Raising a lower bound one Pauli string at a time: 8 electrons in 6 orbitals of biacetyl with its C2–C4 bond stretched to 2.30 Å

Biacetyl (C₄H₆O₂, SMILES CC(=O)C(C)=O, with its heavy atoms numbered from the left), with its C2–C4 bond stretched from 1.54 to 2.30 Å. Bond lengths in Å: C4–O6 1.20. We keep 8 electrons in 6 localized RHF/6-31G* orbitals, and freeze the other 38. Filled in the mean field: 1 = π(C4–O6), 2 = p(O3), 3 = p(O6), 4 = σ(C2–C4). Empty: 5 = σ*(C2–C4), 6 = π*(C4–O6).

We keep only the states in which each of the orbital pairs (1, 6) and (4, 5) holds one up and one down electron. Orbitals 2 and 3 stay full. Each electron is then a qubit, which is 0 in the first orbital of its pair and 1 in the second. Qubits 1 and 2 are the pairs' up electrons, and 3 and 4 their down electrons. Leaving out states can only raise the energy, so a lower bound for these qubits is not one for the whole active space. In Pauli strings, with rounded coefficients in millihartree and without its constant or any very small terms, H is defined as the average of this sum and its image under the exchange of qubits 1 ↔ 3 and 2 ↔ 4:
82 X1 − 445 Z1 − 56 X2 − 388 Z2 − 42 X1X2 + 16 X1Z2 + 21 Z1X2 − 6 Z1Z2 + 147 X1X3 − 118 X1Z3 + 32 Z1Z3 − 61 X1X4 + 20 X1Z4 + 35 Z1X4 − 8 Z1Z4 + 145 X2X4 + 12 Z2Z4

E₀ is the lowest eigenvalue of this H. Its energy is linear in the moments, the expectation values of Pauli strings. As H is real, we can take the state to be real, so that strings with an odd number of Y's have moment zero. We also average the state over the exchange, so that a string and its image have the same moment. Minimizing ⟨H⟩ over all values of the moments that meet a chosen set of necessary conditions is a semidefinite program, and gives a lower bound (the moment or sum-of-squares hierarchy, or bootstrap).

The conditions that we impose are:
- Box bounds: every moment is within ±1.
- The square O†O has ⟨O†O⟩ ≥ 0 for every real combination O of the operators in a chosen basis, so that their moment matrix ⟨A†B⟩ is positive semidefinite. The basis can hold 1 and any string, times i if it has an odd number of Y's. Products follow from X² = Y² = Z² = 1, XY = iZ, YZ = iX and ZX = iY. A moment enters the program when it first appears in H or in a condition, so a larger basis can bring new unknowns. So we test a candidate on the known part of its matrix, leaving out the operators whose products with it are new moments.

This H is small enough to diagonalize, so we do that first. To make a trial state, we take the main kets of the exact lowest state, and optimize and round their amplitudes. This trial state, which we don't normalize, gives an upper bound. Its kets give the qubits in order, with Z = 1 on 0 and Z = −1 on 1.
ψ = 200|0000⟩ − 35|0101⟩ − 33|1010⟩ + 7|1000⟩ + 7|0010⟩ + 6|0110⟩ + 6|1001⟩ + 6|1111⟩ − 2|1101⟩ − 2|0111⟩ − |1110⟩ − |1011⟩
Its energy is U ≈ −854.352, and its correlation energy, counted from its first ket, is 51. By the gap we mean U minus the lower bound, and by a gain or loss a rise or fall of the lower bound. We also use E₀ to judge our progress and decide when to stop.

We start with these operators in the basis:
Basis: 1, X1, Z1, X2, Z2, X3, Z3, X4, Z4
The bound is then −1123.2.

At each step we look for single operators or small groups that would rule out the current minimizer, and shortlist them, mainly by cheap estimates that use ψ. We try each candidate by solving again, and keep the one that raises the bound most per operator. Those that we show or work through are picked afterwards: the winner, and a sample that favours large gains and violations. Choices are made before rounding, and ties or very near ties are broken arbitrarily. Gains, losses and computed bounds follow from the rounded gaps, so a very small gain or loss shows as zero. Moments, matrix entries, weights and other diagnostics are each rounded from unrounded values, so they can disagree in the last digits, or show as zero when small. Numbers are computed in floating point unless they are called proved. Proved bounds are rounded outwards, and the windows between them come from the printed numbers, as do percentages. By the minimizer we mean the optimal moments, taken near their analytic centre if they aren't unique.

The dual solution is a certificate: it writes ⟨H⟩ as the bound plus nonnegative terms, such as weighted squares. A term's slack is its value in ψ, so the slacks add up to the gap and show where the bound, or ψ, falls short. In a tight certificate, an operator's square can therefore have a large weight only if the operator nearly annihilates ψ. A certificate's split into squares isn't unique, so squares that we quote in different places can come from different splits. In tables, O combines the new operators, and perhaps some already in the basis, so that its square has a negative average at the minimizer.

Step 1. The gap is 268.8. We try 50 candidates, and show 9.
Terms with most slack, taking at most one from each block: the square of X1 + X3 − 0.64 X2 − 0.64 X4 + … with weight 61 has 118.
The off-diagonal moments that lower the minimizer's energy most, relative to ψ, are ⟨X2X4⟩ = −1.00 (−0.34 in ψ; coefficient 145 in ⟨H⟩, counting every term with this moment), ⟨X1X3⟩ = −0.96 (−0.32 in ψ; coefficient 147 in ⟨H⟩), ⟨X1X4⟩ = 0.99 (0.06 in ψ; coefficient −61 in ⟨H⟩) and ⟨X1Z3⟩ = 0.27 (0.08 in ψ; coefficient −118 in ⟨H⟩).
add | O | ⟨O†O⟩ | in ψ | gain
iY1 | X1 + 0.7 iY1 − 0.7 X4 | −0.80 | 0.58 | 138.6
iY3 | X3 − 0.7 X2 + 0.7 iY3 | −0.80 | 0.58 | 138.6
iY4 | X4 + 0.7 X2 + 0.7 iY4 | −0.82 | 0.19 | 135.1
iX1Y2 | Z2 + 0.7 iX1Y2 − 0.7 | −0.80 | 0.64 | 21.0
Z1X3 | X3 + 0.7 X1 − 0.7 Z1X3 | −0.76 | 0.22 | 121.5
Z1Z3, iZ1Y3X4 | Z1Z3 − 0.7 Z1 + 0.7 iZ1Y3X4 | −0.79 | 0.63 | 27.4
X2X4 | Z2 − X2X4 − 1.4 | −1.6 | 0.38 | 119.8
iX3Y4 | Z4 + 0.7 iX3Y4 − 0.7 | −0.80 | 0.64 | 21.0
X2Z3Z4 | X2 + 0.7 X4 − 0.7 X2Z3Z4 | −0.80 | 0.26 | 105.8
We keep iY1. To see why iY1 and X1 go together, note that iY1|0000⟩ = −X1|0000⟩. So this ket of ψ is annihilated by iY1 + X1. Its square averages to 0.11 in ψ, against 1.0 for iY1 alone. The new certificate has iY1 in the square of X1 + 0.91 iY1 + 0.42 X3 + 0.43 + …, with weight 173.

If a square averages to −v at the minimizer, forcing it up to zero should raise the bound by about kv²/2, where k is its stiffness. A new operator often gains more than that, since it allows other squares too. One extra solve gives the stiffness of every square: 1/k = gᵀ(∇²Φ)⁻¹g, where g is the gradient of that average with respect to the independent moments, and Φ = −μ Σ log det is the interior-point solver's barrier, summed over the blocks and scalar inequalities, at the central path's point with μ = gap/200. These estimates can be a poor guide, so we leave them out of a step's table, or its set of worked examples, if that has an estimate far above the gap.

Step 2. The gap is 130.2. We try 50 candidates, and show 8.
Terms with most slack: the square of X4 + 0.98 X2 − 0.16 X1 − 0.16 + … with weight 74 has 95.
Off the diagonal, the energy is lowered most by ⟨X2X4⟩ = −1.00 (−0.34 in ψ; coefficient 145 in ⟨H⟩), ⟨X1X3⟩ = −0.42 (−0.32 in ψ; coefficient 147 in ⟨H⟩) and ⟨Z1X4⟩ = −0.42 (0.00 in ψ; coefficient 35 in ⟨H⟩).
The minimizer has ⟨Z1X2⟩ = 0.43 (0.00 in ψ; coefficient 21 in ⟨H⟩), ⟨X1X3⟩ = −0.42, ⟨Z1Z4⟩ = 0.91 and ⟨X2Z4⟩ = 0.02. For O = Z3 − 0.8 Z2 − 0.4 X4 + 0.4 iX1Y3,
⟨O†O⟩ = 1.96 − 1.6⟨Z1Z4⟩ − 0.8⟨Z1X2⟩ + 0.8⟨X1X3⟩ + 0.64⟨X2Z4⟩ = 1.960 − 1.456 − 0.344 − 0.336 + 0.013 = −0.163, against 0.29 in ψ.
Adding iX1Y3 would bring in the new moment ⟨Y1Y3⟩, and give the enlarged matrix the lowest eigenvalue −0.12, whose eigenvector's square has stiffness 330, which suggests a gain of 2.4. It gains 3.2.
Other candidates:
add | O | ⟨O†O⟩ | in ψ | gain
iY2 | X2 + 0.7 iY2 + 0.7 X4 | −0.82 | 0.19 | 120.1
iY4 | X4 + 0.7 X2 + 0.7 iY4 | −0.82 | 0.19 | 120.1
iZ1Y2 | X2 + 0.7 X4 + 0.7 iZ1Y2 | −0.68 | 0.26 | 56.1
Z1Z2 | Z1 − 0.9 Z1Z2 − 0.4 X2 | −0.17 | 0.28 | 4.0
X2X4 | Z2 − X2X4 − 1.4 | −1.6 | 0.38 | 117.1
iX2Y4 | Z4 + 0.7 iX2Y4 − 0.7 | −0.82 | 0.19 | 114.2
iY2X4 | Z2 + 0.7 iY2X4 − 0.7 | −0.82 | 0.19 | 114.2
We keep iY2. Note that iY2|0000⟩ = −X2|0000⟩. So this ket of ψ is annihilated by iY2 + X2. Its square averages to 0.12 in ψ, against 1.0 for iY2 alone. The new certificate has iY2 in the square of X2 + 0.92 iY2 + 0.38 X4 − 0.04 Z2 + …, with weight 191, and its cross terms with iY2 supply −16 of the coefficient −56 of ⟨X2⟩ in ⟨H⟩.

Step 3. The gap is 10.14. We try 51 candidates, and show 6.
Terms with most slack: the square of X1 + 0.92 iY1 + 0.4 X3 + 0.51 + … with weight 123 has 6.3.
The minimizer has ⟨Z1Z4⟩ = 1.00 (0.89 in ψ) and ⟨X2X4⟩ = −0.38. For O = Z1 − 0.9 Z4 + 0.4 Z1X2X4,
⟨O†O⟩ = 1.97 − 1.8⟨Z1Z4⟩ + 0.8⟨X2X4⟩ = 1.970 − 1.800 − 0.304 = −0.134, against 0.10 in ψ.
Adding Z1X2X4 would bring in 5 new moments, and give eigenvalue −0.069 and stiffness 38, so we expect 0.09. It gains 0.08. The new minimizer satisfies this square mainly by moving ⟨Z1Z4⟩ from 1.00 to 0.90.
Other candidates:
add | lowest eigenvector of the enlarged matrix | eigenvalue −v | eigenvector's square in ψ | k | kv²/2 | gain
X1X3 | 0.4 Z1 + 0.4 Z3 − 0.3 X1X3 − 0.8 + … | −0.091 | 0.0075 | 2500 | 10 | 6.47
X1Z3 | 0.8 X1 + 0.4 iY1 − 0.4 X1Z3 + 0.3 X3 + … | −0.091 | 0.0078 | 2600 | 11 | 6.24
Z1X3, X3Z4 | 0.8 Z1X3 − 0.6 X3Z4 + 0.3 iY1 − 0.2 X3 + … | −0.081 | 0.041 | 40 | 0.13 | 0.19
Z1Z3 | 0.5 Z1 + 0.5 Z3 − 0.5 Z1Z3 − 0.5 + … | −0.15 | 0.11 | 710 | 8.0 | 2.70
X1Z2Z3 | 0.7 X1 − 0.7 X1Z2Z3 + 0.3 X3 + 0.06 Z2 + … | −0.074 | 0.054 | 33 | 0.09 | 0.06
We keep X1X3. The new certificate has X1X3 in the square of iY1 + 0.99 X1 + 0.35 X1X3 + 1.08 + …, with weight 52, and its cross terms with X1X3 supply 40 of the coefficient 147 of ⟨X1X3⟩ in ⟨H⟩.

Step 4. The gap is 3.67. We try 50 candidates, and show 8.
Terms with most slack: the square of Z4 + 0.99 Z2 + 0.84 X1 − 1.54 + … with weight 6.1 has 2.9.
The minimizer has ⟨Z2Z4⟩ = 0.719 (1.00 in ψ), ⟨Z1Z2⟩ = 0.866 and ⟨Z1Z4⟩ = 0.922. For O = Z1 − Z2 − Z4 + Z1Z2Z4,
⟨O†O⟩ = 4 − 4⟨Z1Z2⟩ − 4⟨Z1Z4⟩ + 4⟨Z2Z4⟩ = 4.00 − 3.46 − 3.69 + 2.88 = −0.27, against 0.89 in ψ.
Adding Z1Z2Z4 would bring in 5 new moments, and give eigenvalue −0.12 and stiffness 890, so we expect 6.4, except that a gain can't exceed the gap. It gains 1.23.
Other candidates:
add | eigenvector | −v | in ψ | k | kv²/2 | gain
Z2X3 | 0.6 X1 + 0.6 iY1 + 0.4 X3 − 0.3 Z2X3 + … | −0.014 | 0.0077 | 540 | 0.05 | 0.14
X2X4 | 0.4 Z2 + 0.4 Z4 − 0.3 X2X4 − 0.8 + … | −0.080 | 0.0060 | 1900 | 6.1 | 2.13
X2Z4 | 0.8 X2 + 0.4 iY2 − 0.4 X2Z4 + 0.3 X4 + … | −0.080 | 0.0060 | 1900 | 6.1 | 2.10
Z2Z4 | 0.5 Z2 + 0.5 Z4 − 0.5 Z2Z4 − 0.5 | −0.13 | 0.12 | 350 | 3.0 | 0.90
Z1X2X4 | 0.8 Z1 − 0.5 Z4 − 0.3 Z2 + 0.3 Z1X2X4 + … | −0.078 | 0.016 | 1700 | 5.2 | 1.99
X2Z3X4 | 0.8 Z3 − 0.5 Z2 − 0.3 Z4 + 0.3 X2Z3X4 + … | −0.078 | 0.016 | 1700 | 5.2 | 2.00
Z2Z3Z4 | 0.5 Z2 + 0.5 Z4 − 0.5 Z3 − 0.5 Z2Z3Z4 + … | −0.12 | 0.13 | 890 | 6.4 | 1.23
We keep X2X4. The new certificate has X2X4 in the square of Z4 + 0.95 Z2 + 0.92 X2 − 0.72 X2X4 + 0.32 X4 − 2.08 + …, with weight 5.1, and its cross terms with X2X4 supply −9.1 of the coefficient −56 of ⟨X2⟩ in ⟨H⟩.

Step 5. The gap is 1.539. We try 51 candidates, and show 14.
Terms with most slack: the square of X2 + 0.91 iY2 − 0.71 X1 − 0.65 iY1 + … with weight 51 has 1.14.
(a) The minimizer has ⟨Z1X2X4⟩ = −0.02 (−0.32 in ψ; coefficient 0 in ⟨H⟩), ⟨Z1Z2⟩ = 0.99 (0.89 in ψ), ⟨Z1⟩ = 0.94 and ⟨X2X4⟩ = −0.35. For O = X2X4 + 0.9 iX2Z3Y4 − 0.7 Z1 + 0.9,
⟨O†O⟩ = 3.11 − 1.8⟨Z1Z2⟩ − 1.4⟨Z1X2X4⟩ + 1.8⟨X2X4⟩ − 1.26⟨Z1⟩ = 3.11 − 1.78 + 0.03 − 0.63 − 1.18 = −0.45, against 0.16 in ψ.
Adding iX2Z3Y4 would bring in 5 new moments, and give eigenvalue −0.17 and stiffness 270, so we expect 3.9, except that a gain can't exceed the gap. It gains 0.744.
(b) The minimizer has ⟨X1X2X3X4⟩ = 1.00 (0.11 in ψ; coefficient 0 in ⟨H⟩). For O = X1X3 + 0.7 iX1Y3 − 0.7 X2X4,
⟨O†O⟩ = 1.98 − 1.4⟨Z1⟩ − 1.4⟨X1X2X3X4⟩ = 1.98 − 1.32 − 1.40 = −0.74, against 0.50 in ψ.
Adding iX1Y3 would bring in the new moments ⟨Y1Y3⟩ and ⟨X1Y2Y3⟩, and give eigenvalue −0.42 and stiffness 35, so we expect 3.1, except that a gain can't exceed the gap. It gains 0.998.
Gains from other candidates: iY1Z2 → 0.821; iZ1Y2 → 0.822; iY1X3 → 0.988; iY1Z4 → 0.625; Z1X4 → 0.811; Z2X3 → 0.940; iY2X4 → 0.989; X1Z2X3 → 0.920; X1X3Z4 → 0.920; Z1X3Z4 → 0.939; X1X2X3X4 → 0.813; iX1X2Y3X4 → 0.755.
We keep iX1Y3. The new certificate has iX1Y3 in the square of X1 + 0.92 iY1 + 0.31 X3 − 0.26 iX1Y3 + …, with weight 79.

Step 6. The gap is 0.541. We try 50 candidates, and show 7.
add | eigenvector | −v | in ψ | k | kv²/2 | gain
iY3 | 0.6 X1 + 0.6 X3 + 0.4 iY3 + 0.4 iY1 + … | −0.0031 | 0.00081 | 46000 | 0.22 | 0.136
iY1X2 | 0.4 Z2 + 0.4 Z4 − 0.017 iY1X2 − 0.6 + … | −0.00026 | 0.0011 | 300000 | 0.010 | 0.018
X1Z3 | 0.5 X1 + 0.3 X1X3 − 0.3 X1Z3 + 0.6 + … | −0.00027 | 0.00091 | 200000 | 0.007 | 0.005
X1Z3, Y1Y3, Z1X3 | 0.5 X1 − 0.3 Z3 + 0.3 X3 + 0.5 + … | −0.00051 | 0.00085 | 97000 | 0.013 | 0.125
Z1Z3 | 0.5 Z3 − 0.5 Z1Z3 + 0.4 Z1 − 0.5 + … | −0.0038 | 0.00031 | 5700 | 0.041 | 0.042
X1X2X3 | 0.4 X1X3 − 0.4 Z1 + 0.012 X1X2X3 + 0.7 + … | −0.00013 | 0.0016 | 720000 | 0.006 | 0.007
Y1Y3X4 | 0.7 X1 + 0.7 iY1 + 0.2 X3 + 0.016 Y1Y3X4 + … | −0.00012 | 0.00051 | 1000000 | 0.007 | 0.009
We keep iY3. Note that iY3|0000⟩ = −X3|0000⟩. So this ket of ψ is annihilated by iY3 + X3. Its square averages to 0.11 in ψ, against 1.0 for iY3 alone. The new certificate has iY3 in the square of X3 + 0.8 iY3 + 0.77 X1 + 0.49 iY1 + …, with weight 28.

Step 7. The gap is 0.405. We try 50 candidates, and show 10.
Terms with most slack: the square of X2 + 0.93 iY2 + 0.36 X4 − 0.35 X1 + … with weight 154 has 0.19.
add | eigenvector | −v | in ψ | k | kv²/2 | gain
iZ1Y3 | 0.6 iY3 + 0.5 X3 + 0.5 X1 − 0.3 iZ1Y3 + … | −0.00077 | 0.00081 | 74000 | 0.022 | 0.049
iX2Y3, iY3Z4, iX2Z3Y4 | 0.4 Z3 + 0.4 Z4 + 0.1 iX2Z3Y4 − 0.8 + … | −0.0043 | 0.0035 | 680 | 0.006 | 0.090
X2Z3 | 0.7 iY3 + 0.7 X3 − 0.2 iY1 − 0.05 X2Z3 + … | −0.00026 | 0.00039 | 1000000 | 0.034 | 0.022
iZ2Y3 | 0.5 X2 − 0.4 iY3 + 0.4 iY2 + 0.09 iZ2Y3 + … | −0.00090 | 0.00082 | 44000 | 0.018 | 0.120
iX2Y4 | 0.6 X2X4 + 0.5 iX2Y4 + 0.3 Z1 − 0.4 + … | −0.014 | 0.0015 | 24 | 0.002 | 0.037
X2Z4 | 0.8 X2 + 0.5 iY2 + 0.3 X4 − 0.3 X2Z4 + … | −0.0010 | 0.00072 | 500000 | 0.25 | 0.061
iY2X4 | 0.6 X2X4 + 0.5 iY2X4 + 0.3 Z3 − 0.4 + … | −0.014 | 0.0015 | 24 | 0.002 | 0.042
iY1X2X3 | 0.7 iY3 + 0.7 X3 − 0.2 iY1 + 0.014 iY1X2X3 + … | −0.00014 | 0.00029 | 1100000 | 0.011 | 0.012
iX2Y3X4 | 0.5 X2 + 0.4 iY2 − 0.4 X3 + 0.03 iX2Y3X4 + … | −0.00077 | 0.00075 | 50000 | 0.015 | 0.115
Y2Y3X4 | 0.7 X2 + 0.7 iY2 + 0.2 X4 + 0.017 Y2Y3X4 + … | −0.00030 | 0.00027 | 8500000 | 0.38 | 0.101
We keep iZ2Y3.

Step 8. The gap is 0.285. We try 50 candidates, and show 7.
Terms with most slack: the square of X1 + 0.89 iY1 + 0.5 X3 + 0.59 + … with weight 132 has 0.13.
add | eigenvector | −v | in ψ | k | kv²/2 | gain
iY1X4 | 0.3 Z1 + 0.3 Z2 − 0.04 iY1X4 − 0.8 + … | −0.0011 | 0.00051 | 190000 | 0.11 | 0.065
iX2Y3 | 0.3 Z4 + 0.3 Z2 − 0.04 iX2Y3 − 0.8 + … | −0.0010 | 0.00057 | 230000 | 0.12 | 0.047
iY2X3 | 0.6 Z3 − 0.3 iY3 − 0.04 iY2X3 − 0.6 + … | −0.00042 | 0.00047 | 48000 | 0.004 | 0.027
X2Z4 | 0.8 X2 + 0.5 iY2 − 0.3 X2Z4 + 0.3 X4 + … | −0.00089 | 0.00073 | 640000 | 0.25 | 0.044
iY2X4 | 0.5 iY2X4 + 0.4 Z2 + 0.4 X2X4 − 0.3 Z3 + … | −0.020 | 0.0023 | 94 | 0.019 | 0.036
iX1Y3Z4 | 0.7 Z3 − 0.4 Z1 − 0.3 Z2 + 0.1 iX1Y3Z4 + … | −0.0011 | 0.0027 | 1400 | 0.001 | 0.001
X1X2X3X4 | 0.3 X1X3 − 0.2 Z4 + 0.07 X1X2X3X4 + 0.8 + … | −0.0039 | 0.0069 | 410 | 0.003 | 0.008
We keep iY1X4.

Step 9. The gap is 0.220. We try 50 candidates, and show 10.
add | eigenvector | −v | in ψ | k | kv²/2 | gain
iY1X2 | 0.4 iY3 + 0.4 X3 − 0.03 iY1X2 − 0.4 + … | −0.00083 | 0.00038 | 180000 | 0.062 | 0.045
iY1Z2 | 0.5 iY1 − 0.5 Z1 − 0.5 iY3 − 0.07 iY1Z2 + … | −0.00039 | 0.00081 | 63000 | 0.005 | 0.013
iY1X3 | 0.5 Z3 + 0.4 X1X3 + 0.4 iY1X3 + 0.3 + … | −0.00085 | 0.0013 | 14000 | 0.005 | 0.021
iY2X3 | 0.6 Z3 + 0.4 X2 − 0.04 iY2X3 − 0.5 + … | −0.00039 | 0.00039 | 190000 | 0.014 | 0.023
iX2Y4 | 0.5 X2X4 + 0.5 iX2Y4 + 0.5 X3 + 0.4 iY3 + … | −0.015 | 0.0006 | 180 | 0.020 | 0.041
iY2X4 | 0.5 X2X4 + 0.5 iY2X4 + 0.5 X1 + 0.4 iY1 + … | −0.015 | 0.0008 | 180 | 0.020 | 0.038
X1X2X4 | 0.3 Z1 + 0.3 Z4 − 0.022 X1X2X4 − 0.8 + … | −0.00026 | 0.00075 | 110000 | 0.004 | 0.011
iZ1X3Y4 | 0.7 iY1 + 0.7 X1 − 0.2 iY3 − 0.019 iZ1X3Y4 + … | −0.00023 | 0.00052 | 200000 | 0.005 | 0.005
Z1Z3Z4, iX2Y3X4, Z1X2X3X4 | 0.5 iX2Y3X4 + 0.5 Z1X2X3X4 + 0.4 Z1 + 0.3 Z3 + … | −0.014 | 0.0020 | 200 | 0.020 | 0.055
Z1X2X3X4 | 0.5 X3 + 0.5 iX1Y3 + 0.4 iZ2Y3 + 0.2 Z1X2X3X4 + … | −0.0045 | 0.0010 | 230 | 0.002 | 0.005
We keep iY1X2.

Step 10. The gap is 0.175. We try 50 candidates, and show 9.
The minimizer has ⟨Z1X2X3⟩ = −0.005 (0.05 in ψ; coefficient 0 in ⟨H⟩), ⟨Z1⟩ = 0.943, ⟨Z1Z3⟩ = 0.990 and ⟨X1X4⟩ = 0.057. For O = Z1 − Z3 − 0.5 X1X4 − 0.5 iY1X4,
⟨O†O⟩ = 2.5 − 2⟨Z1Z3⟩ − ⟨X1X4⟩ + ⟨Z1X2X3⟩ − 0.5⟨Z1⟩ = 2.5000 − 1.9800 − 0.0570 − 0.0050 − 0.4715 = −0.0135, against 0.042 in ψ.
Adding X1X4 would bring in the new moment ⟨X1Z2X4⟩, and give eigenvalue −0.022 and stiffness 5.1, so we expect 0.001. It gains 0.052.
Gains from other candidates: iX2Y4 → 0.051; X3X4 and iY3X4 → 0.059; X1X2Z3 → 0.009; iY1Z2X4 → 0.002; X1Z3X4 → 0.009; Z1Z3X4 → 0.009; iX2Z3Y4 → 0.014; Z1X2X3X4 → 0.006.
We keep X1X4.

With 10 operators added, the bound is −854.475 and the gap is 0.123. We stop here, because little is left to gain in this way.

Putting every allowed operator into the basis would leave a gap of 0.071.

To see which of the first 9 choices still matter, we take each out of the final basis in turn:
operators | gain when added | loss if removed now
iY1 | 138.6 | 0.153
iY2 | 120.1 | 0.446
X1X3 | 6.47 | 0.009
X2X4 | 2.13 | 2.96
iX1Y3 | 0.998 | 0.186
iY3 | 0.136 | 0.155
iZ2Y3 | 0.120 | 0.083
iY1X4 | 0.065 | 0.048
iY1X2 | 0.045 | 0.054

The sum-of-squares certificate for the conditions that we chose, rounded to rational numbers and verified in exact arithmetic, proves E₀ ≥ −854.476. These are some of its main squares:
weight | operator | slack
186 | X2 + 0.93 iY2 + 0.34 X4 − 0.1 X3 + … | 0.068
87 | Z1 − 0.91 X1 − 0.75 iY1 − 1.07 + … | 0.036
10 | X1 − 0.91 Z3 + 0.91 X3 + 0.76 Z4 + … | 0.013
7.0 | iX1Y3 + 0.98 X1X3 − 0.45 Z4 + 0.83 + … | 0.005
0.29 | iY3 + 0.93 X3 + 0.74 Z2 − 0.63 Z3 + … | 0.0004
Note that X2|0000⟩ = −iY2|0000⟩. So this ket of ψ is annihilated by X2 + iY2. Its square averages to 0.12 in ψ, against 1.0 for X2 alone.

With the trial state, we have proved −854.476 ≤ E₀ ≤ −854.352, a window of 0.124, or 0.24% of ψ's correlation energy. Our earlier diagonalization gave E₀ ≈ −854.423, so the lower bound is off by 0.053 and the upper by 0.071.